Two-electron density-matrix bounds for triplet BAs, (8e, 8o)

The bond length is set to 1.85 Å. H is the Coulomb Hamiltonian of 8 electrons in the 8 natural orbitals of a ³B₁ CASSCF/cc-pVDZ solution, with 15 inner orbitals (8 a₁, 1 a₂, 3 b₁, 3 b₂) kept full. This finite model is defined by its integrals in double precision, and its lower bounds say nothing about the continuum.

Orbitals (C2v labels; main atomic weights):
1 (a₁): mainly s (σ); As 4s 75%, B 2s 12%
2 (a₁): σ; As 4p 53%, B 2s 34%
3 (b₂): π; As 4p 66%, B 2p 33%
4 (a₁): σ on B; B 2p 55%, B 2s 34%
5 (b₁): π; As 4p 69%, B 2p 30%
6 (b₂): π*; B 2p 65%, As 4p 33%
7 (b₁): π*; B 2p 65%, As 4p 30%
8 (a₁): σ*; As 4p 36%, B 2p 27%, B 2s 17%

The determinant Φ with occupations |22211000⟩ and unpaired spins up lies at −2258.7306 hartree. E is H's lowest triplet eigenvalue, in millihartree (mEh) from there, and −E will be called the correlation energy. How closely does each positivity condition bound E, and what does it forbid?

Energy bounds are rounded outwards (lower ones down, upper ones up). The gaps and percentages that follow come from the printed numbers, and are rounded down where marked ≥.

⟨H⟩ is linear in the one- and two-electron density matrices (the moments), so its minimum under conditions that every state obeys is a lower bound, here certified in interval arithmetic. The minimizing moments are called the optimum. With annihilators a, occupations n = a†a and their total N, ⟨B†B⟩ ≥ 0 for any linear combination B of monomials aa (D), a†a† (Q) or a†a (G). For aaa (T1) or a†aa (T2), the three-electron terms cancel in ⟨B†B + BB†⟩ ≥ 0. With S_z = S = 1, the sum rules are ⟨X(N↑ − 5)⟩ = ⟨X(N↓ − 3)⟩ = ⟨XS₊⟩ = 0 for X = 1 or a†a. They fix 10 ↑↑, 15 ↑↓ and 3 ↓↓ electron pairs, and 3, 15 and 10 hole pairs. The 876 distinct moments fill blocks of these sizes.
operators | A₁ | A₂ | B₁ | B₂
D, Q, ΔS_z = 0 | 24 | 8 | 16 | 16
D, Q, ΔS_z = ±1 | 8 | 4 | 8 | 8
G, ΔS_z = 0 | 48 | 16 | 32 | 32
G, ΔS_z = ±1 | 24 | 8 | 16 | 16
T1, ΔS_z = ±1/2 | 64 | 48 | 56 | 56
T1, ΔS_z = ±3/2 | 12 | 16 | 14 | 14
T2, ΔS_z = ±1/2 | 224 | 144 | 184 | 184
T2, ΔS_z = ±3/2 | 64 | 48 | 56 | 56

H couples Φ by V = 93 mEh to a function with occupations |22011200⟩ that lies Δ = 469 above it, so those two alone reach about Δ/2 − √(V² + Δ²/4) = −18. Full CI (592 ³B₁ functions) gives a state Ψ with the leading weights |22211000⟩ 0.902, |22011200⟩ 0.020, |22110110⟩ 0.013, |22111100⟩ 0.010, |21121100⟩ 0.0069, |21111101⟩ 0.0059 and occupations 1.987, 1.944, 1.913, 1.006, 0.982, 0.095, 0.045, 0.028. Another triplet lies only about 2.0 mEh higher, so an optimum may resemble a mixture of states more than Ψ. Ψ proves E ≤ −79.175 and is numerically exact, so a lower bound's gap to that is its own slack. Among cheaper upper bounds, CISD (91 functions) gives −72.8, CISDT (288 functions) gives −76.0 and CISDTQ (502 functions) gives −79.020, with excitations counted by orbital occupations.

In the ladder, Pauli caps each spin orbital at one electron. An eigenvalue is the least value of a condition's mean square over B with coefficients of norm 1, and the last column has those below −10⁻⁵ of the next two conditions, at each optimum.
conditions | E ≥ | gap | gap over −E | seconds | eigenvalues
D | −3447 | 3367.825 | 4254% | 0.7 | Q −2.9, G −12
D+Pauli | −2288 | 2208.825 | 2790% | 0.5 | Q −1.0, G −4.7
DQ | −750 | 670.825 | 847% | 0.7 | G −2.1, T1 −0.38
DG | −115.9 | 36.725 | 46% | 1.0 | Q −0.062, T1 −0.059
DQG | −101.7 | 22.525 | 28% | 1.2 | T1 −0.022, T2 −0.028
DQG+T1 | −91.13 | 11.955 | 15% | 2.1 | T2 −0.0083
DQG+T2 | −80.652 | 1.477 | 1.9% | 12 | T1 −0.0019
DQG+T1+T2 | −80.600 | 1.425 | 1.8% | 12 | –

D alone lets orbital 2 [σ] hold 3.78 electrons, and Pauli closes 34% of the D gap.

The D+Pauli optimum violates Q, for example on orbitals 2 [σ] and 5 [π]. For B = a†₂↑a†₅↑, B†B = (1−n₂↑)(1−n₅↑) = 1 − n₂↑ − n₅↑ + n₂↑n₅↑ has the mean 0.002 in Ψ, but −0.773 in that optimum. In all, Q closes 70% of the D+Pauli gap. Imposing this inequality alone gives E ≥ −2270, or 1.2% of the gain from Q. All of Q on these 2 orbitals gives E ≥ −2264, or 1.6% of that gain.

The DQ optimum violates G, for example on orbitals 3 [π] and 6 [π*]. Take B₁ = a†₆↓a₃↓ and B₂ = a†₃↑a₆↑.
rounded mean of | Ψ | DQ
B₁†B₁ = n₃↓(1−n₆↓) = n₃↓ − n₃↓n₆↓ | 0.946 | −0.297
B₂†B₂ = (1−n₃↑)n₆↑ = n₆↑ − n₃↑n₆↑ | 0.037 | −0.305
B₁†B₂ = a†₃↓a₆↓a†₃↑a₆↑ = a†₃↑a†₃↓a₆↓a₆↑ | −0.139 | −0.745
The last column's −0.305 for B₂ is already impossible, and the cross term makes it worse. For B = B₁ + B₂, ⟨B†B⟩ = −0.297 − 0.305 − 2×0.745 = −2.092, against 0.705 in Ψ. In all, G closes 97% of the DQ gap. Imposing this 2×2 block alone gives E ≥ −732, or 2.8% of the gain from G. All of G on these 2 orbitals gives E ≥ −720, or 4.6% of that gain.

The DG optimum violates Q, for example on orbitals 3, 5 [π] and 6, 7 [π*]. Take B₁ = a†₆↑a†₇↑ and B₂ = a†₃↑a†₅↑.
rounded mean of | Ψ | DG
B₁†B₁ = (1−n₆↑)(1−n₇↑) = 1 − n₆↑ − n₇↑ + n₆↑n₇↑ | 0.916 | 0.887
B₂†B₂ = (1−n₃↑)(1−n₅↑) = 1 − n₃↑ − n₅↑ + n₃↑n₅↑ | 0.006 | −0.002
B₁†B₂ = a₇↑a₆↑a†₃↑a†₅↑ = a†₃↑a†₅↑a₇↑a₆↑ | 0.064 | 0.070
The last column's −0.002 for B₂ is already impossible, and the cross term makes it worse. For B = B₁ − 8B₂, ⟨B†B⟩ = 0.887 − 64×0.002 − 16×0.070 = −0.361, against 0.276 in Ψ. In all, Q closes 39% of the DG gap. Imposing this 2×2 block alone gains next to nothing. All of Q on these 4 orbitals gives E ≥ −115.3, or 4.2% of the gain from Q.

The DQG optimum violates T1, for example on orbitals 3 [π] and 6 [π*]. For B = a₆↑a₃↓a₃↑ (braces are anticommutators), {B†, B} = n₃↑n₃↓n₆↑ + (1−n₃↑)(1−n₃↓)(1−n₆↑) = 1 − n₃↑ − n₃↓ − n₆↑ + n₃↑n₃↓ + n₃↑n₆↑ + n₃↓n₆↑ has the mean 0.005 in Ψ, but −0.009 in that optimum. In all, T1 closes 47% of the DQG gap. Imposing this inequality alone gains next to nothing. All of T1 on these 2 orbitals gains next to nothing.

The DQG optimum violates T2, for example on orbitals 3, 5 [π] and 6, 7 [π*]. Take B₁ = a†₅↑a₃↓a₃↑ and B₂ = a†₇↑a₆↑a₃↓.
rounded mean of | Ψ | DQG
{B₁†, B₁} = n₃↑n₃↓(1−n₅↑) + (1−n₃↑)(1−n₃↓)n₅↑ = n₅↑ + n₃↑n₃↓ − n₃↑n₅↑ − n₃↓n₅↑ | 0.032 | 0.037
{B₂†, B₂} = n₃↓n₆↑(1−n₇↑) + (1−n₃↓)(1−n₆↑)n₇↑ | 0.024 | 0.013
{B₁†, B₂} = −[n₃↓ + (1−n₃↓)]a†₃↑a†₇↑a₆↑a₅↑ = −a†₃↑a†₇↑a₆↑a₅↑ | −0.023 | −0.033
In the last column the cross term's size exceeds the Cauchy–Schwarz limit √(0.037×0.013) = 0.022. For B = B₁ + B₂, ⟨B†B + BB†⟩ = 0.037 + 0.013 − 2×0.033 = −0.016, against 0.010 in Ψ. In all, T2 closes 93% of the DQG gap. Imposing this 2×2 block alone gains next to nothing. All of T2 on these 4 orbitals gives E ≥ −99.4, or 11% of the gain from T2.

The DQG+T1 optimum violates T2, for example on orbitals 1 [mainly s (σ)] and 2 [σ]. For B = a†₁↓a₂↑a₁↑, {B†, B} = n₁↑(1−n₁↓)n₂↑ + (1−n₁↑)n₁↓(1−n₂↑) = n₁↓ − n₁↑n₁↓ + n₁↑n₂↑ − n₁↓n₂↑ has the mean 0.0032 in Ψ, but −0.0010 in that optimum. In all, T2 closes 88% of the DQG+T1 gap. Imposing this inequality alone gives E ≥ −91.11, or 0.2% of the gain from T2. All of T2 on these 2 orbitals gives E ≥ −91.11, or 0.2% of that gain.

The optima's moments, here and above, are uncertified. In this selection, n with no arrow counts both spins, and S is an orbital's spin.
rounded mean of | Ψ | DQG+T1+T2 | DQG+T1 | DQG | DQ
n₁ | 1.987 | 1.986 | 1.982 | 1.973 | 1.191
n₂ | 1.944 | 1.939 | 1.925 | 1.916 | 1.084
n₃ | 1.913 | 1.718 | 1.524 | 1.511 | 1.036
n₄ | 1.006 | 1.006 | 1.012 | 1.012 | 0.990
n₅ | 0.982 | 1.169 | 1.345 | 1.351 | 1.040
n₆ | 0.095 | 0.092 | 0.095 | 0.107 | 0.956
n₇ | 0.045 | 0.060 | 0.081 | 0.091 | 0.949
n₈ | 0.028 | 0.030 | 0.035 | 0.039 | 0.755
a†₆↑a†₆↓a₃↓a₃↑ | −0.139 | −0.114 | −0.094 | −0.100 | −0.745
a†₇↑a†₇↓a₂↓a₂↑ | −0.063 | −0.064 | −0.075 | −0.085 | −0.377
a†₆↑a†₆↓a₂↓a₂↑ | −0.052 | −0.055 | −0.067 | −0.073 | −0.391
S₄·S₅ | 0.230 | 0.180 | 0.124 | 0.110 | 0.020
S₃·S₆ | −0.016 | −0.010 | −0.007 | −0.003 | 0.580

So −80.600 ≤ E ≤ −79.175. CISD provably holds at least 72.8/101.7 ≥ 71.5% of the correlation energy by DQG, and 72.8/80.600 ≥ 90.3% by DQG+T1+T2.